Keeping one direction of a positive remainder for a cosh-type well in four-dimensional hyperbolic space

(a) A particle in four-dimensional hyperbolic space of curvature −1 has H = −∇² + V with V = (1/2) cosh²r + sech²r − 10 sech⁴r (ħ²/2m = 1), where r is the distance from a fixed point. E₀ is its lowest energy. Compare V with a solvable potential, then improve that bound by the Cauchy–Schwarz inequality.
(b) As in (a), with V = cosh²r + sech²r − 10 sech⁴r.
(c) As in (a), with V = 9 cosh²r + sech²r − 10 sech⁴r.

Bounds are rounded outwards (lower ones down, upper ones up). Percentages come from the rounded numbers as printed.

(a) The ground state has no node, so work among radial states. Here ∇²ψ = ψ″ + 3ψ′ coth r, with weight sinh³r. Put y = sech²r ∈ (0, 1], so that y′ = −2y tanh r, tanh²r = 1 − y and V = 1/(2y) + y − 10y².

With the Pöschl–Teller potential V₀ = −20y, H₀ has levels eₙ = 9/4 − (5/2 − 2n)² for n < 5/4, and a continuum from 9/4. It has φ = sech⁴r at energy e₀ = −4 and a gap Δ = 6 above it. The remainder P = V − V₀ − 37/6 is nonnegative,
  y(V − V₀ − 37/6) = 1/2 − 37y/6 + 21y² − 10y³ = (y − 1/6)²(53/3 − 10y) + 1/108 ≥ 0
and dropping it gives E₀ ≥ −4 + 37/6 = 13/6.

Keep instead P ≥ |Pφ⟩⟨Pφ|/⟨P⟩ and H₀ ≥ e₀ + Δ(1 − |φ⟩⟨φ|). Their sum exceeds e₀ by at least the lower eigenvalue δ of a 2 × 2 matrix on the span of φ and Pφ, with trace Δ + ⟨P²⟩/⟨P⟩ and determinant Δ⟨P⟩. Averaging over the normalized φ², ⟨yⁿ⁺¹⟩/⟨yⁿ⟩ = (2n + 5)/(2n + 9), so ⟨1/y²⟩ = 35/3, ⟨1/y⟩ = 7/3, ⟨y⟩ = 5/9, ⟨y²⟩ = 35/99, ⟨y³⟩ = 35/143 and ⟨y⁴⟩ = 7/39. Then
  ⟨P⟩ = ⟨1/(2y) − 37/6 + 21y − 10y²⟩ = 7/6 − 37/6 + 35/3 − 350/99 = 310/99
  ⟨P²⟩ = ⟨1/(4y²) − 37/(6y) + 2125/36 − 269y + 1693y²/3 − 420y³ + 100y⁴⟩ = 35/12 − 259/18 + 2125/36 − 1345/9 + 59255/297 − 14700/143 + 700/39 = 3794/297
  trace = 6 + (3794/297)/(310/99) = 4687/465 and determinant = 620/33
so E₀ ≥ 13/6 + δ = 13/6 + 4687/930 − √((4687/930)² − 620/33) > 4.63. From above, φ itself gives E₀ ≤ 13/6 + 310/99 = 1049/198 < 5.30.

So 4.63 ≤ E₀ ≤ 5.30, a gap of 5.0% of the zero-point energy (13.5). Numerically (uncertified) E₀ ≈ 4.996. On the same scale the lower bounds 2.16 and 4.63 miss it by 21% and 2.7%, and the upper by 2.3%. The projection recovers 87% of what dropping P lost.

(b) Put y = sech²r ∈ (0, 1], so that y′ = −2y tanh r, tanh²r = 1 − y and V = 1/y + y − 10y².

With the Pöschl–Teller potential V₀ = −99y/4, H₀ has levels eₙ = 9/4 − (3 − 2n)² for n < 3/2, and a continuum from 9/4. It has φ = (sech r)^(9/2) at energy e₀ = −27/4 and a gap Δ = 8 above it. The remainder P = V − V₀ − 97/10 is nonnegative,
  y(V − V₀ − 97/10) = 1 − 97y/10 + 103y²/4 − 10y³ = (y − 1/5)²(51/4 − 10y) + 9(y − 7/30)² ≥ 0
and dropping it gives E₀ ≥ −27/4 + 97/10 = 59/20.

Averaging over the normalized φ², ⟨yⁿ⁺¹⟩/⟨yⁿ⟩ = (n + 3)/(n + 5), so ⟨1/y²⟩ = 6, ⟨1/y⟩ = 2, ⟨y⟩ = 3/5, ⟨y²⟩ = 2/5, ⟨y³⟩ = 2/7 and ⟨y⁴⟩ = 3/14. Then
  ⟨P⟩ = ⟨1/y − 97/10 + 103y/4 − 10y²⟩ = 2 − 97/10 + 309/20 − 4 = 15/4
  ⟨P²⟩ = ⟨1/y² − 97/(5y) + 14559/100 − 10391y/20 + 13713y²/16 − 515y³ + 100y⁴⟩ = 6 − 194/5 + 14559/100 − 31173/100 + 13713/40 − 1030/7 + 150/7 = 25439/1400
  trace = 8 + (25439/1400)/(15/4) = 67439/5250 and determinant = 30
so E₀ ≥ 59/20 + δ = 59/20 + 67439/10500 − √((67439/10500)² − 30) > 6.01. From above, φ itself gives E₀ ≤ 59/20 + 15/4 = 67/10 = 6.7.

Take ψ = (1 − y/2)φ with φ = (sech r)^(9/2), so that ψ′/φ = (13y/4 − 9/2) tanh r. With the same moments,
  norm = ⟨1 − y + y²/4⟩ = 1 − 3/5 + 1/10 = 1/2
  kinetic = ⟨81/4 − 99y/2 + 637y²/16 − 169y³/16⟩ = 81/4 − 297/10 + 637/40 − 169/56 = 121/35
  potential = ⟨1/y − 1 + 5y/4 − 11y² + 41y³/4 − 5y⁴/2⟩ = 2 − 1 + 3/4 − 22/5 + 41/14 − 15/28 = −9/35
and E₀ ≤ (121/35 − 9/35)/(1/2) = 32/5 = 6.4.

So 6.01 ≤ E₀ ≤ 6.40, a gap of 2.7% of the zero-point energy (14.3). Numerically (uncertified) E₀ ≈ 6.327. On the same scale the lower bounds 2.95 and 6.01 miss it by 24% and 2.2%, and the upper bounds 6.70 and 6.40 by 2.6% and 0.51%. The projection recovers 91% of what dropping P lost.

(c) Put y = sech²r ∈ (0, 1], so that y′ = −2y tanh r, tanh²r = 1 − y and V = 9/y + y − 10y².

With the Pöschl–Teller potential V₀ = −195y/4, H₀ has levels eₙ = 9/4 − (5 − 2n)² for n < 5/2, and a continuum from 9/4. It has φ = (sech r)^(13/2) at energy e₀ = −91/4 and a gap Δ = 16 above it. The remainder P = V − V₀ − 161/4 is nonnegative,
  y(V − V₀ − 161/4) = 9 − 161y/4 + 199y²/4 − 10y³ = (y − 1/2)²(95/4 − 10y) + 16(y − 7/16)² ≥ 0
and dropping it gives E₀ ≥ −91/4 + 161/4 = 35/2.

Averaging over the normalized φ², ⟨yⁿ⁺¹⟩/⟨yⁿ⟩ = (n + 5)/(n + 7), so ⟨1/y²⟩ = 5/2, ⟨1/y⟩ = 3/2, ⟨y⟩ = 5/7, ⟨y²⟩ = 15/28, ⟨y³⟩ = 5/12 and ⟨y⁴⟩ = 1/3. Then
  ⟨P⟩ = ⟨9/y − 161/4 + 199y/4 − 10y²⟩ = 27/2 − 161/4 + 995/28 − 75/14 = 24/7
  ⟨P²⟩ = ⟨81/y² − 1449/(2y) + 40249/16 − 33479y/8 + 52481y²/16 − 995y³ + 100y⁴⟩ = 405/2 − 4347/4 + 40249/16 − 167395/56 + 787215/448 − 4975/12 + 100/3 = 8083/448
  trace = 16 + (8083/448)/(24/7) = 32659/1536 and determinant = 384/7
so E₀ ≥ 35/2 + δ = 35/2 + 32659/3072 − √((32659/3072)² − 384/7) > 20.504. From above, φ itself gives E₀ ≤ 35/2 + 24/7 = 293/14 < 20.929.

Take ψ = (1 − y/2)φ with φ = sech⁷r, so that ψ′/φ = (9y/2 − 7) tanh r. Averaging over the normalized φ², ⟨yⁿ⁺¹⟩/⟨yⁿ⟩ = (2n + 11)/(2n + 15), so ⟨1/y⟩ = 13/9, ⟨y⟩ = 11/15, ⟨y²⟩ = 143/255, ⟨y³⟩ = 143/323 and ⟨y⁴⟩ = 143/399. Then
  norm = ⟨1 − y + y²/4⟩ = 1 − 11/15 + 143/1020 = 83/204
  kinetic = ⟨49 − 112y + 333y²/4 − 81y³/4⟩ = 49 − 1232/15 + 15873/340 − 11583/1292 = 22223/4845
  potential = ⟨9/y − 9 + 13y/4 − 11y² + 41y³/4 − 5y⁴/2⟩ = 13 − 9 + 143/60 − 1573/255 + 5863/1292 − 715/798 = 7694/1995
and E₀ ≤ (22223/4845 + 7694/1995)/(83/204) < 20.753.

So 20.504 ≤ E₀ ≤ 20.753, a gap of 1.2% of the zero-point energy. Numerically (uncertified) E₀ ≈ 20.7056. On the same scale the lower bounds 17.500 and 20.504 miss it by 15% and 0.97%, and the upper bounds 20.929 and 20.753 by 1.1% and 0.23%. The projection recovers 94% of what dropping P lost.